He₄⁷⁺ as a square: a lower bound from the local energy, built term by term

An electron moves around these fixed nuclei, with positions (x, y, z) in bohr:
  1: charge 2 at (0.35, 0.35, 0)
  2: charge 2 at (−0.35, 0.35, 0)
  3: charge 2 at (−0.35, −0.35, 0)
  4: charge 2 at (0.35, −0.35, 0)
E is the ground-state energy. In atomic units, without the constant repulsion between the nuclei, H = −∇²/2 + V, where V is the sum over the nuclei of −(charge)/(distance from the nucleus). Write Δ for ∇².
A variational calculation with many Gaussians gives E ≈ −10.98 (computed). The task is to prove a lower bound without a basis set.

Terms that are alike share a coefficient, and are written as sums:
  Σ is over all the nuclei
  Σ_K is over the pairs (1, 2), (1, 4), (2, 3) and (3, 4), 0.70 apart
  Σ_L is over the pairs (1, 3) and (2, 4), 0.99 apart
  Σ_T is over the triples (1, 2, 3), (1, 4, 3), (2, 1, 4) and (2, 3, 4)
Inside a sum, a, b and d are the electron's distances from the first, second and third nucleus. So |∇a| = 1 and Δa = 2/a, and c = ∇a·∇b is the cosine of the angle between the directions to the two nuclei. Also r² = x² + y² + z².

The local energy of φ = exp(−S) is
  W = Hφ/φ = V + ΔS/2 − |∇S|²/2.
For any state ψ, integration by parts gives ⟨ψ|H − W|ψ⟩ = ∫|∇ψ − ψ∇φ/φ|²/2 ≥ 0, so E ≥ inf W (Barta's inequality). Here S must be finite inside the region. It may have cusps, but no kink across a surface, which would add a delta function to W. W is concave in the coefficients of S, so optimizing them is a convex problem with one constraint for each configuration, and only a few constraints are active. Adding a multiple of f to S changes W at the rate Δf/2 − ∇S·∇f. It can raise the best bound by at most its coefficient times the sum of these rates, weighted by the active constraints' Lagrange multipliers. Limits are for ε → 0⁺. Where W diverges, the constraint is that its leading coefficient is not negative, and the rates are those of that coefficient. The rates use the printed coefficients. Multipliers and optimized values are only computed. The multipliers add up to 1, apart from those where W diverges, and negligible ones are left out. “Proved” means that W ≥ the bound was verified for all configurations by interval arithmetic on boxes, with 1/r as a coordinate far away, and with each pole bounded through its coefficient. Proved bounds are rounded down, and the gaps and their percentages come from the bounds and E as printed.

Start with S = α Σ(a), a product of orbitals on all the nuclei. W's poles at the nuclei must not be negative, so α ≥ 2. But far away all the ∇a are parallel, so |∇S|² tends to at least 64, and the best bound is only −32. S needs each cusp only near its own nucleus.

Each new term comes from a scan of simple ones, with additive constants sized from the variational calculation. Every candidate in turn is added, with all the coefficients roughly optimized, and one is picked by how close its bound comes to the computed E, with a penalty for a long formula. The other candidates shown are sampled afterwards, favouring those that gain, but leaving out any that beat it or nearly tie. Pairs of the candidates shown are tried too, though some may be skipped. A pair is kept only if it looks clearly better than those tried that include the term picked and have no tiny coefficient. The search also tries dropping a term that it added earlier, or changing any additive constant in it. These tries are reported only when they are adopted.

Round 1. About 90 candidates are tried for a term βf, including these:
  f = ln(Σ(exp(−2a))), for which, with m for the sum, ∇m = Σ((−2 exp(−2a))∇a), Δm = Σ((4 − 4/a) exp(−2a)) and Δf = Δm/m − |∇m|²/m².
  f = 1/Σ(a), for which, with m for the sum, ∇m = Σ((1)∇a), Δm = Σ(2/a) and Δf = 2|∇m|²/m³ − Δm/m².
  f = Σ_T(1/(a + b + d)).
  f = Σ_T(ln(a + b + d)).
With all the coefficients optimized again:
  f | best β | bound
  ln(Σ(exp(−2a))) | −1.5 | −11.29
  1/Σ(a) | −1.4 | −25.23
  Σ_T(1/(a + b + d)) | −0.21 | −24.65
  Σ_T(ln(a + b + d)) | 0.25 | −24.63
Keep ln(Σ(exp(−2a))), so that S = α Σ(a) + β ln(Σ(exp(−2a))).
With β = −1.51 and α = 0.23, E ≥ −11.31 is proved, which leaves a gap of 0.33 to the computed E.
At the optimum, the active constraints are:
  (1) (0, 0, 0.33), 0.59 from nuclei 1, 2, 3 and 4: multiplier 0.67
  (2) (0.47, 0.47, 0), 0.17 from nucleus 1: multiplier 0.33

Round 2. About 80 candidates are tried for a term γf, including these:
  f = Σ_K(ln(0.05 + ab)), Δf = Σ_K(2a/(b(0.05 + ab)) + 2b/(a(0.05 + ab)) + 2c/(0.05 + ab) − a²/(0.05 + ab)² − b²/(0.05 + ab)² − 2abc/(0.05 + ab)²).
  f = x²y²/(0.5 + r²)³, Δf = 2x²/(0.5 + r²)³ + 2y²/(0.5 + r²)³ − 66x²y²/(0.5 + r²)⁴ + 48r²x²y²/(0.5 + r²)⁵.
  f = Σ(ln(0.5 + a)), Δf = Σ(2/(a(0.5 + a)) − 1/(0.5 + a)²).
  f = √(0.5 + r²), Δf = 3/√(0.5 + r²) − r²/((0.5 + r²)√(0.5 + r²)).
With all the coefficients optimized again:
  f | rates at (1), (2) | weighted sum | best γ | bound
  Σ_K(ln(0.05 + ab)) | −2.8, −12 | −5.8 | −0.0043 | −11.27
  x²y²/(0.5 + r²)³ | 0, −1.2 | −0.40 | −0.25 | −11.21
  Σ(ln(0.5 + a)) | 0.044, −2.8 | −0.89 | −0.18 | −11.15
  √(0.5 + r²) | 0.88, −1.2 | 0.19 | 1.1 | −11.07
Keep √(0.5 + r²), so that S = α Σ(a) + β ln(Σ(exp(−2a))) + γ√(0.5 + r²).
With γ = 1.1, β = −1.75 and α = −0.098, E ≥ −11.072 is proved, which leaves a gap of 0.092.
At the optimum, the active constraints are:
  (1) (0.4312, 0, 0.2078), 0.42 from nuclei 1 and 4: multiplier 0.92
  (2) (0.49, 0.49, 0), 0.20 from nucleus 1: multiplier 0.08

Round 3. About 70 candidates are tried for a term δf, including these:
  f = z²/(0.2 + r²), Δf = 2/(0.2 + r²) − 14z²/(0.2 + r²)² + 8r²z²/(0.2 + r²)³.
  f = Σ_K((a − b)⁴), Δf = Σ_K(8(a − b)³/a − 8(a − b)³/b + 24(1 − c)(a − b)²).
  f = ln(Σ(exp(−4a))), for which, with m for the sum, ∇m = Σ((−4 exp(−4a))∇a), Δm = Σ((16 − 8/a) exp(−4a)) and Δf = Δm/m − |∇m|²/m².
  f = x²y²/(0.2 + r²)³, Δf = 2x²/(0.2 + r²)³ + 2y²/(0.2 + r²)³ − 66x²y²/(0.2 + r²)⁴ + 48r²x²y²/(0.2 + r²)⁵.
  f = Σ_T(abd/(a + b + d)²).
  f = Σ_K(1/(0.5 + ab)), Δf = Σ_K(−2a/(b(0.5 + ab)²) − 2b/(a(0.5 + ab)²) − 2c/(0.5 + ab)² + 2a²/(0.5 + ab)³ + 2b²/(0.5 + ab)³ + 4abc/(0.5 + ab)³).
The rates are left out, because not all their weighted sums are reliable.
With all the coefficients optimized again:
  f | best δ | bound
  z²/(0.2 + r²) | 0.016 | −11.057
  Σ_K((a − b)⁴) | −0.020 | −11.051
  ln(Σ(exp(−4a))) | 0.050 | −11.025
  x²y²/(0.2 + r²)³ | 0.021 | −11.038
  Σ_T(abd/(a + b + d)²) | −0.17 | −11.054
  Σ_K(1/(0.5 + ab)) | 0.017 | −11.032
Keep ln(Σ(exp(−4a))), so that S = α Σ(a) + β ln(Σ(exp(−2a))) + γ√(0.5 + r²) + δ ln(Σ(exp(−4a))).
With δ = 0.05, γ = 1.5, β = −2.03 and α = −0.261, E ≥ −11.027 is proved, which leaves a gap of 0.047.
At the optimum, the active constraints are:
  (1) (0.23, 0.62, 0), 0.30 from nucleus 1: multiplier 0.46
  (2) (0.27, 0.1, 0), 0.26 from nucleus 1: multiplier 0.33
  (3) (0.37, 0.37, 0.4), 0.40 from nucleus 1: multiplier 0.21

Round 4. About 70 candidates are tried for a term ηf, including these:
  f = 1/Σ(1/(0.2 + a)), for which, with m for the sum, ∇m = Σ((−1/(0.2 + a)²)∇a), Δm = Σ(2/(0.2 + a)³ − 2/(a(0.2 + a)²)) and Δf = 2|∇m|²/m³ − Δm/m².
  f = Σ_K(ln(0.2 + (a − b)²)), Δf = Σ_K(4(a − b)/(a(0.2 + (a − b)²)) − 4(a − b)/(b(0.2 + (a − b)²)) + 4(1 − c)/(0.2 + (a − b)²) + 8(a − b)²(c − 1)/(0.2 + (a − b)²)²).
  f = Σ_L(ln(a + b)), Δf = Σ_L(2/(a(a + b)) + 2/(b(a + b)) − 2(1 + c)/(a + b)²).
  f = Σ_L(ln(a² + b²)), Δf = Σ_L(12/(a² + b²) − 4a²/(a² + b²)² − 4b²/(a² + b²)² − 8abc/(a² + b²)²).
  f = Σ_K(ln(0.2 + ab)), Δf = Σ_K(2a/(b(0.2 + ab)) + 2b/(a(0.2 + ab)) + 2c/(0.2 + ab) − a²/(0.2 + ab)² − b²/(0.2 + ab)² − 2abc/(0.2 + ab)²).
With all the coefficients optimized again:
  f | rates at (1), (2), (3) | weighted sum | best η | bound
  1/Σ(1/(0.2 + a)) | −0.21, 0.29, −0.37 | −0.079 | −0.24 | −11.010
  Σ_K(ln(0.2 + (a − b)²)) | −8.5, 4.5, −4.1 | −3.3 | −0.0037 | −11.018
  Σ_L(ln(a + b)) | −3.6, 6.9, −4.1 | −0.24 | −0.0048 | −11.024
  Σ_L(ln(a² + b²)) | −7.04, 13.2, −6.95 | −0.34 | no gain (meaning under about 1% of what is left to gain)
  Σ_K(ln(0.2 + ab)) | −8.3, 14, −12 | −1.7 | −0.015 | −11.005
Keep Σ_K(ln(0.2 + ab)), so that S = α Σ(a) + β ln(Σ(exp(−2a))) + γ√(0.5 + r²) + δ ln(Σ(exp(−4a))) + η Σ_K(ln(0.2 + ab)).
With η = −0.015, δ = 0.04, γ = 1.36, β = −1.991 and α = −0.193, E ≥ −11.007 is proved, which leaves a gap of 0.027.
The search went further, but those steps are left out, as each gained little or was not proved.

In all, S = −0.193 Σ(a) − 1.991 ln(Σ(exp(−2a))) + 1.36√(0.5 + r²) + 0.04 ln(Σ(exp(−4a))) − 0.015 Σ_K(ln(0.2 + ab))
gives E ≥ −11.007. The gap is 0.25% of the binding energy, −E.